A moment hierarchy for spins 3/2 on a fullerene cage of 12 pentagons and 5 hexagons

All 30 sites have spin s = 3/2. H = Σ J Sᵢ·Sⱼ over 45 bonds:
J = 1 on the path 1–2–…–30, 1–5, 1–14, 2–12, 3–10, 4–8, 6–15, 7–18, 9–20, 11–22, 13–24, 16–25, 17–30, 19–29, 21–28, 23–27, 26–30
It has 1.2×10¹⁸ states and 20 site symmetries. Enclose its ground-state energy E₀.

Bounds are rounded outwards (lower ones down, upper ones up). Gaps and percentages come from the printed bounds.

Luttinger–Tisza. As a matrix, J + diag(μ) ⪰ 0 for μ = 2.07 on {1…5,26…30}, 2.45 on {6,8,10,12,14,17,19,21,23,25} and 2.82 on {7,9,11,13,15,16,18,20,22,24}. Then H + ½Σ μSᵢ² is a sum of squares, and E₀ ≥ −½Σ μ s(s+1) = −½(10×2.07×3.75 + 10×2.45×3.75 + 10×2.82×3.75) ≥ −137.625. With s² instead, unentangled states have ⟨H⟩ ≥ −82.575.

Or split H into solvable pieces and their symmetry images, and add up the minima. S(A) sums the spins on the sites A:
  0.5 S₁·S(2,5,14) ≥ −0.5×(3/2)×(9/2 + 1) = −4.125 [10 images]
  0.5 S₆·S(5,7,15) ≥ −0.5×(3/2)×(9/2 + 1) = −4.125 [10 images]
  0.5 S₇·S(6,8,18) ≥ −0.5×(3/2)×(9/2 + 1) = −4.125 [10 images]
Pairs in several pieces get their full J: 2×0.5 = 1 on 1–2, 1–14, 6–7, 7–18 (and pairs equivalent by symmetry). So E₀ ≥ −10×4.125 − 10×4.125 − 10×4.125 = −123.75. Luttinger–Tisza's optimum would make 0.5 S₇·S(6,8,18) ≈ −5.3, below its minimum.

Matrix-product states of spin 0 keeping 10, 30, 100 and 300 multiplets (150 s) certify E₀ ≤ −93.216, −96.689, −98.068 and −99.889. From below, minimize ⟨H⟩ over moments that obey ⟨O†O⟩ ≥ 0 for O in a growing span of operators, and two commutator conditions that any ground state meets. Quadratics are Sᵢ·Sⱼ, Sᵢ×Sⱼ and the symmetric traceless tensors SᵢᵃSⱼᵇ (also with i = j). Gaps are relative to the best trial energy, −99.889:
  the identity and the 30 spins, which is Luttinger–Tisza with the best μ (33 moments, <0.1 s): E₀ ≥ −137.428, gap 38%
  + quadratics on the 45 bonds (312 moments, 0.2 s): E₀ ≥ −105.301, gap 5.4%
  + quadratics on 135 pairs within distance 2 (1499 moments, 6 s): E₀ ≥ −104.489, gap 4.6%
  + ⟨[H, Sᵢ·Sⱼ×Sₖ]⟩ = 0 on connected sites (1499 moments, 6 s): E₀ ≥ −104.471, gap 4.6%
  + ⟨[O†, [H, O]]⟩ ≥ 0 on bonds (1499 moments, 6 s): E₀ ≥ −104.469, gap 4.6%
So −3.4823 ≤ E₀/30 ≤ −3.3296. Entanglement gains at least −82.575 + 99.889 = 17.314, and the enclosure's width, 4.58, is 26% of that.

The quadratics gain 32.939 in reaching −104.489. That bound falls to −107.125 (8% of the gain lost) without Sᵢ·Sⱼ, falls to −127.819 (71% of the gain lost) without Sᵢ×Sⱼ and barely changes without the tensors.

Uncertified mean ⟨Sᵢ·Sⱼ⟩ in the last relaxation (trial state in brackets), for 145 of the 435 pairs:
  distance 1: −2.23 (−2.06) on 10 pairs like 1–2, −2.03 (−1.88) on 10 pairs like 1–14, −2.44 (−2.39) on 20 pairs like 6–7, −2.60 (−2.56) on 5 pairs like 7–18
  distance 2: 0.76 (0.68) on 10 pairs like 1–3, 0.51 (0.33) on 20 pairs like 1–6, 0.63 (0.58) on 20 pairs like 1–13
  distance 3: 0.10 (0.21) on 20 pairs like 1–7
  distance 4: 0.58 (0.51) on 10 pairs like 1–9
  distance 5: 0.41 (0.32) on 20 pairs like 1–19
The pieces' gap of 24% arises as the trial state's unrounded correlations give 0.5 S₁·S(2,5,14) ≈ −3.0 against −4.125, 0.5 S₆·S(5,7,15) ≈ −3.33 against −4.125 and 0.5 S₇·S(6,8,18) ≈ −3.67 against −4.125.

With ⟨H⟩ at most the trial energy, quadratics and commutators certify that in any ground state ⟨Sᵢ·Sⱼ⟩, averaged over the 10 pairs like 1–14, is in [−2.89, −0.84], out of [−3.75, 2.25]. Likewise S(S+1) ≤ 58.1, so the total spin is at most 7.